Closed-form bounds for a 16-site piece of the square lattice in the Hubbard model

The sites, with one orbital each, lie on a square grid:

 1       2   3
 4   5   6   7   8
 9  10  11  12  13
    14  15  16

The 22 nearest-neighbour bonds are 2–3, 4–5–6–7–8, 9–10–11–12–13, 14–15–16, 1–4, 2–6, 3–7, 4–9, 5–10, 6–11, 7–12, 8–13, 10–14, 11–15 and 12–16. The Hamiltonian is H = −t Σ hᵢⱼ + U Σ nᵢ↑nᵢ↓, where hᵢⱼ = Σσ (c†ᵢσ cⱼσ + h.c.) hops along a bond. Here t = 1 and U = 2, so energies are in units of t.

We bracket E₀, the lowest energy of this finite lattice model with 16 electrons, from the bond graph and its spectrum. Working figures are rounded, while bounds come from interval arithmetic.

Bounds are rounded outwards (lower ones down, upper ones up), and working figures to the nearest. Gaps and percentages come from the printed bounds, and a percentage after “at least” is rounded down.

The graph is bipartite, with the nine sites 1, 2, 5, 7, 9, 11, 13, 14 and 16 on one sublattice and seven on the other, so by Lieb's theorem the ground state has spin 1. Its adjacency matrix A has two zero eigenvalues, and the others are ±x, where y = x² solves y⁷ − 22y⁶ + 171y⁵ − 598y⁴ + 973y³ − 694y² + 193y − 12 = 0. So x = 3.1435, 2.2632, 1.9041, 1.4288, 0.8549, 0.7162 and 0.2923. Dropping the repulsion gives E₀ ≥ −2Σx ≥ −21.207.

Langer and Mattis's bound splits H − 8 by spin, into two copies of Tσ + 0.5Σsᵢ(nᵢσ − ½), where Tσ is one spin's hopping and sᵢ = 2nᵢ,−σ − 1 = ±1 is conserved. With s the diagonal matrix of those signs, each is at least −½tr√(A² + 0.25 − 0.5(As + sA)). Changing sign on one sublattice reverses only the last term, so by concavity it can be dropped:
E₀ ≥ 8 − tr√(A² + 0.25) ≈ 8 − 2(3.1830 + 2.3178 + 1.9687 + 1.5138 + 0.9904 + 0.8735 + 0.5792) − 2×0.5 = −15.8528, and the certified bound is E₀ ≥ −15.853.

Counting closed walks avoids the eigenvalues. From tr A² = 44, Jensen's inequality gives E₀ ≥ 8 − 16√(11/4 + 0.25) ≥ −19.713. The graph has 22 bonds, 46 two-bond paths, 96 three-bond paths, 23 three-armed stars, seven 4-cycles, 37 tailed 4-cycles and seven 6-cycles, so tr A⁴ = 2×22 + 4×46 + 8×7 = 284 and tr A⁶ = 2×22 + 12×46 + 6×96 + 12×23 + 48×7 + 12×37 + 12×7 = 2312. The Gauss rule with these moments of y = x² has nodes at the roots of 163y² − 1531y + 1317, 0.9579 and 8.4347, with weights 12.1650 and 3.8350. It can only overestimate √(y + 0.25), whose fourth derivative is negative, so E₀ ≥ −16.672, which recovers 79% of the 3.860 that Jensen lost.

For upper bounds, let the two spins fill the negative levels of −A with opposite staggered potentials ±Δ. At Δ = 0.5, with ω = √(x² + Δ²), each eigenvalue ±x contributes −x²/ω to the hopping energy and Δ/ω to the total staggered moment.

x | eigenvalues | ω | x²/ω | Δ/ω
3.1435 | 2 | 3.183 | 3.104 | 0.157
2.2632 | 2 | 2.318 | 2.210 | 0.216
1.9041 | 2 | 1.969 | 1.841 | 0.254
1.4288 | 2 | 1.514 | 1.348 | 0.330
0.8549 | 2 | 0.990 | 0.738 | 0.505
0.7162 | 2 | 0.873 | 0.588 | 0.573
0.2923 | 2 | 0.579 | 0.148 | 0.864
0.0000 | 2 | 0.500 | 0.000 | 1.000

The hopping energy is −19.954, and the moment per site is m = 0.4874. Each site's double occupancy is (1 − mᵢ²)/4, and uneven moments only lower the total, so this spin-density wave's repulsion is at most 8(1 − m²) ≈ 6.100, and E₀ ≤ −13.853. A self-consistent unrestricted determinant reaches −13.913, with |n↑ − n↓| = 0.63 (1), 0.57 (13), 0.56 (2, 9), 0.52 (5, 16), 0.51 (8), 0.48 (3, 7), 0.46 (11), 0.45 (14), 0.40 (15), 0.38 (12), 0.34 (6, 10) and 0.31 (4) on the sites in brackets.

A product of singlets puts the two-electron ground state on 3–7, 4–9, 5–6, 8–13, 10–14, 11–15 and 12–16 (1 − √5 = −1.2361 each), and leaves one electron on each of sites 1 and 2. The other 15 bonds average to zero, so E₀ ≤ −8.652.

With the unrestricted determinant, −15.853 ≤ E₀ ≤ −13.913, a gap of 14% of that state's binding energy from separate sites. A matrix-product state of bond dimension 200 reaches −14.647, so at least 37% of that gap is on the upper side. Redoing the closed-form constructions at other U gives:

U | E₀ ≥ | ≤ spin-density wave | ≤ product of singlets | gap to the best of these
0.5 | −19.579 | −19.247 | −12.358 | 1.7%
1 | −18.171 | −17.326 | −10.930 | 4.9%
4 | −12.511 | −9.222 | −5.798 | 36%
8 | −8.573 | −5.215 | −3.304 | 64%
16 | −5.051 | −2.711 | −1.723 | 86%